21 free fermions in a floor plan of nine rectangles

A · · ·
B C D ·
E F G H
I · · ·

The lettered columns are 2, 3, 2 and 1 wide, and the rows, from the top, 1, 1, 1 and 2 high. Spinless fermions fill the lowest 21 levels λₙ of the continuum −∇² in their union, which has hard walls. Bound each level and the total energy. What would spin change?

Bounds are rounded outwards (lower ones down, upper ones up). Gaps and percentages come from the printed bounds.

With area 21, the Li–Yau bound on the sum is 2π×21²/21 ≥ 131.9. Cutting the region into rectangles, and freeing each side that isn't entirely wall, lowers every level. A rectangle's levels are π² times the sum of (half-waves/length)² along x and y:

piece | size | hard on | levels/π²
ABEI | 2×5 | left, bottom, top | (1/4)² + (1/5)² = 41/400; (1/4)² + (2/5)² = 89/400; (1/4)² + (3/5)² = 169/400; (3/4)² + (1/5)² = 241/400; (1/4)² + (4/5)² = 281/400; (3/4)² + (2/5)² = 289/400; (3/4)² + (3/5)² = 369/400; (1/4)² + 1 = 17/16; (3/4)² + (4/5)² = 481/400; (1/4)² + (6/5)² = 601/400; too high: (3/4)² + 1 = 25/16
CDFG | 5×2 | bottom, top | 0 + (1/2)² = 1/4; (1/5)² + (1/2)² = 29/100; (2/5)² + (1/2)² = 41/100; (3/5)² + (1/2)² = 61/100; (4/5)² + (1/2)² = 89/100; 0 + 1 = 1; (1/5)² + 1 = 26/25; (2/5)² + 1 = 29/25; 1 + (1/2)² = 5/4; (3/5)² + 1 = 34/25; too high: (4/5)² + 1 = 41/25
H | 1×1 | right, bottom, top | (1/2)² + 1 = 5/4; too high: (3/2)² + 1 = 13/4

Hard partitions raise every level:

piece | size | levels/π²
ABEI | 2×5 | (1/2)² + (1/5)² = 29/100; (1/2)² + (2/5)² = 41/100; (1/2)² + (3/5)² = 61/100; (1/2)² + (4/5)² = 89/100; 1 + (1/5)² = 26/25; 1 + (2/5)² = 29/25; (1/2)² + 1 = 5/4; 1 + (3/5)² = 34/25; 1 + (4/5)² = 41/25; (1/2)² + (6/5)² = 169/100; 1 + 1 = 2; too high: (1/2)² + (7/5)² = 221/100
CDFG | 5×2 | (1/5)² + (1/2)² = 29/100; (2/5)² + (1/2)² = 41/100; (3/5)² + (1/2)² = 61/100; (4/5)² + (1/2)² = 89/100; (1/5)² + 1 = 26/25; (2/5)² + 1 = 29/25; 1 + (1/2)² = 5/4; (3/5)² + 1 = 34/25; (4/5)² + 1 = 41/25; (6/5)² + (1/2)² = 169/100; 1 + 1 = 2; too high: (7/5)² + (1/2)² = 221/100
H | 1×1 | 1 + 1 = 2; too high: 1 + 2² = 5

Crouzeix–Raviart levels μₙ on triangles of diameter at most h give 1/λₙ ≤ 1/μₙ + (0.1893h)² (Liu). This proves λ₂₄ ≥ 19.3, which lets the Lehmann–Goerisch method turn 23 piecewise polynomial Ritz functions into lower bounds. Level by level, there are four lower bounds and two upper ones:

n | ≥ cut | ≥ enclosing 8×5 box | ≥ Liu | ≥ Lehmann | ≤ Ritz | ≤ partitioned
1 | 1.01 | 0.54 | 2.05 | 2.06648 | 2.06650 | 2.87
2 | 2.19 | 1.01 | 2.83 | 2.84735 | 2.84736 | 2.87
3 | 2.46 | 1.73 | 3.62 | 3.64662 | 3.64663 | 4.05
4 | 2.86 | 1.78 | 3.94 | 3.96804 | 3.96806 | 4.05
5 | 4.04 | 2.19 | 5.09 | 5.12336 | 5.12338 | 6.03
6 | 4.16 | 2.86 | 5.81 | 5.85824 | 5.85826 | 6.03
7 | 5.94 | 2.96 | 6.91 | 6.97287 | 6.97290 | 8.79
8 | 6.02 | 3.70 | 8.56 | 8.64823 | 8.64826 | 8.79
9 | 6.93 | 4.04 | 8.90 | 9.00577 | 9.00584 | 10.27
10 | 7.13 | 4.16 | 9.76 | 9.89659 | 9.89667 | 10.27
11 | 8.78 | 4.25 | 10.20 | 10.32597 | 10.32605 | 11.45
12 | 9.10 | 4.94 | 10.85 | 10.99771 | 10.99787 | 11.45
13 | 9.86 | 5.43 | 11.14 | 11.26356 | 11.26362 | 12.34
14 | 10.26 | 5.94 | 11.87 | 12.02110 | 12.02118 | 12.34
15 | 10.48 | 6.02 | 12.47 | 12.64441 | 12.64465 | 13.43
16 | 11.44 | 6.47 | 12.56 | 12.72066 | 12.72082 | 13.43
17 | 11.86 | 6.93 | 13.73 | 13.93872 | 13.93907 | 16.19
18 | 12.33 | 7.13 | 14.48 | 14.69252 | 14.69323 | 16.19
19 | 12.33 | 7.40 | 15.58 | 15.83423 | 15.83512 | 16.68
20 | 13.42 | 7.70 | 15.88 | 16.16341 | 16.16550 | 16.68
21 | 14.82 | 7.95 | 16.25 | 16.53848 | 16.53965 | 19.74

Below, bracketing sums the cut and partitioned columns, and the finer Liu row and the last row sum theirs. The other rows are separate runs. Rows with a polynomial degree use Lehmann–Goerisch and Ritz, on meshes that are plain or graded towards the re-entrant corners. Liu's totals are compared with the last upper bound.

method | size | total ≥ | total ≤ | gap/upper | time
bracketing | 3 and 3 pieces | 167 | 224 | 25% | –
Liu, h = 0.56 | 488 edges | 171.4 | – | 16% | 60 ms
Liu, h = 0.14 | 8144 edges | 202.4 | – | 1.4% | 1.2 s
degree 2 | 145 functions | no bound, as Ritz value 23 is 22.76 | 218.9 | – | 8 ms
degree 3 | 346 functions | 196.4 | 206.4 | 4.8% | 30 ms
degree 3, graded | 670 functions | 200.2 | 206.0 | 2.8% | 50 ms
degree 5, graded | 2846 functions | 205.1743 | 205.1807 | 0.0031% | 0.2 s

With spin ½, the 21 particles can share orbitals.

up, down | lower | upper | share of the polarized energy
20, 1 | 190.70 | 190.71 | 93%
19, 2 | 177.38 | 177.39 | 86%
18, 3 | 165.19 | 165.21 | 81%
17, 4 | 154.47 | 154.48 | 75%
16, 5 | 145.65 | 145.66 | 71%
15, 6 | 138.79 | 138.80 | 68%
14, 7 | 133.12 | 133.13 | 65%
13, 8 | 129.75 | 129.76 | 63%
12, 9 | 127.49 | 127.50 | 62%
11, 10 | 126.39 | 126.40 | 62%